Quantum bond vibrations in a C₂₂H₁₆ skeleton with one five-membered ring, one seven-membered ring and two eight-membered rings

In a Su–Schrieffer–Heeger model without Coulomb terms, 22 π electrons in all, each of spin ½, move on 22 carbon atoms, bonded along 1–2–3–4–5–1, 3–11–12–13–14–15–16–17–18–19–20–21–22–16, 4–6–7–8–9–10–11, 10–17. The one-electron matrix h has −t on each of the 25 bonds, and each t is the coordinate of its own untruncated oscillator, with the potential (t − 1)²/κ and the quantum ω. In units of an unstrained bond's hopping, κ = 0.4 and ω = 0.2. Enclose the ground energy E, counted from the free oscillators' zero-point energy.

Bounds are rounded outwards (lower ones down, upper ones up), and both terms of a bond's energy are rounded so as to lower it. The tables' gaps come from the printed numbers.

At t = 1, det(x + h) = x²(x² − 2)(x¹⁸ − 23x¹⁶ + 220x¹⁴ − 2x¹³ − 1138x¹² + 30x¹¹ + 3461x¹⁰ − 170x⁹ − 6289x⁸ + 454x⁷ + 6625x⁶ − 570x⁵ − 3746x⁴ + 284x³ + 1002x² − 42x − 98). The occupied Hückel levels are −2.455, −2.208, −1.809, −1.751, −1.591, −1.414, −1.200, −1.019, −0.652, −0.496, 0, which before rounding give −29.187. A Lewis structure that doubles 1–2, 3–11, 4–5, 6–7, 8–9, 10–17, 12–13, 14–15, 16–22, 18–19, 20–21, at t = 1.4, gives E ≤ −11·2.4 = −26.4.

At any geometry the electrons' energy is at least −tr|X|, with X = h − μ, and tr|X| ≤ tr(A + XA⁻¹X)/2 for every matrix A > 0. That is quadratic in the t's, so H lies above a set of softened harmonic oscillators. For μ = 0 and a diagonal A, each atom adds −A/2. A bond gains −ct², with c the mean of 1/A on its two atoms, and its ground energy is −c/(1 − κc) + (ω/2)(√(1 − κc) − 1).
A = 1.9, as in McClelland's bound, gives E ≥ −22·0.95 − 25(0.6667 + 0.0112) = −37.8475. Better, take A = 1.8 on the 16 atoms with two bonds and 2.2 on the six atoms with three bonds:
twelve bonds of type 2–2: c = 5/9, 1 − κc = 7/9, energy −0.7143 − 0.0119
eight bonds of type 2–3: c = 50/99, 1 − κc = 79/99, energy −0.633 − 0.0107
five bonds of type 3–3: c = 5/11, 1 − κc = 9/11, energy −0.5556 − 0.0096
So E ≥ −(16·1.8 + 6·2.2)/2 − 12·0.7262 − 8·0.6437 − 5·0.5652 = −37.69.

From above, relaxing the bonds to t = 1 + κp, with p the bond order, moves the levels to −2.99, −2.71, −2.24, −2.18, −1.98, −1.75, −1.50, −1.27, −0.81, −0.66, −0.09, at an elastic cost of 3.590. From the unrounded levels, that determinant gives E ≤ −32.744, and mixing in states with one phonon and one electron–hole pair gives E ≤ −32.860 (50 ms). The unrounded levels' HOMO–LUMO gap goes from 0 to 0.172. The tables give upper minus lower bound relative to the upper bound's gain over Hückel, here 3.673. The choice A = |X|, with μ at the Fermi level, makes the inequality exact at one geometry. At the relaxed one its diagonal is 1.62, 1.57, 1.85, 1.88, 1.56, 1.54, 1.60, 1.57, 1.57, 1.81, 1.81, 1.57, 1.57, 1.60, 1.54, 1.87, 1.84, 1.57, 1.61, 1.59, 1.61, 1.56. The first two rows are worked above, and the last bound is a separate certificate with a full matrix A.
A | E ≥ | gap
a number | −37.8475 | 136%
by number of bonds | −37.69 | 132%
|X| with every t ≈ 1.23 | no bound: A is singular | undefined
|X| at the relaxed geometry | no bound: the oscillators are unstable | undefined
optimized (20 ms) | −33.476 | 17%

The optimized A leaves frequencies of 0.62 to 0.90 times ω. Against the determinant it loses 0.732, 23% of that in the potential's minimum and 77% in zero-point energy, while the phonon admixture gains 0.116. Uncertified:
bonds | relaxed t | mean t in the lower bound
1–2, 18–19, 20–21 | 1.28 | 1.25
1–5, 21–22 | 1.23 | 1.26
2–3, 17–18 | 1.22 | 1.24
3–4, 16–17 | 1.20 | 1.18
3–11 | 1.19 | 1.19
4–5, 16–22 | 1.26 | 1.23
4–6 | 1.15 | 1.20
6–7 | 1.33 | 1.28
7–8, 11–12, 13–14 | 1.17 | 1.23
8–9, 12–13 | 1.32 | 1.27
9–10 | 1.17 | 1.22
10–11 | 1.23 | 1.18
10–17 | 1.20 | 1.19
14–15 | 1.33 | 1.27
15–16 | 1.16 | 1.21
19–20 | 1.23 | 1.25

one change | range of relaxed t | E ≥, relaxed A | E ≥, optimized A | E ≤ | gap
ω = 0.03 | as above | unstable | −32.913 | −32.765 | 4.1%
ω = 0.3 | as above | unstable | −33.745 | −32.906 | 23%
ω = 0.5 | as above | unstable | −34.233 | −32.986 | 33%
ω = 1 | as above | unstable | −35.312 | −33.139 | 55%
κ = 0.1 | 1.04 to 1.08 | unstable | −30.370 | −30.106 | 29%
κ = 0.2 | 1.08 to 1.16 | unstable | −31.425 | −31.024 | 22%
κ = 0.3 | 1.12 to 1.24 | unstable | −32.457 | −31.941 | 19%
κ = 1.2 | 1.38 to 2.06 | unstable | −41.466 | −40.283 | 11%
κ = 1.5 | 1.46 to 2.35 | unstable | −44.463 | −43.139 | 9.5%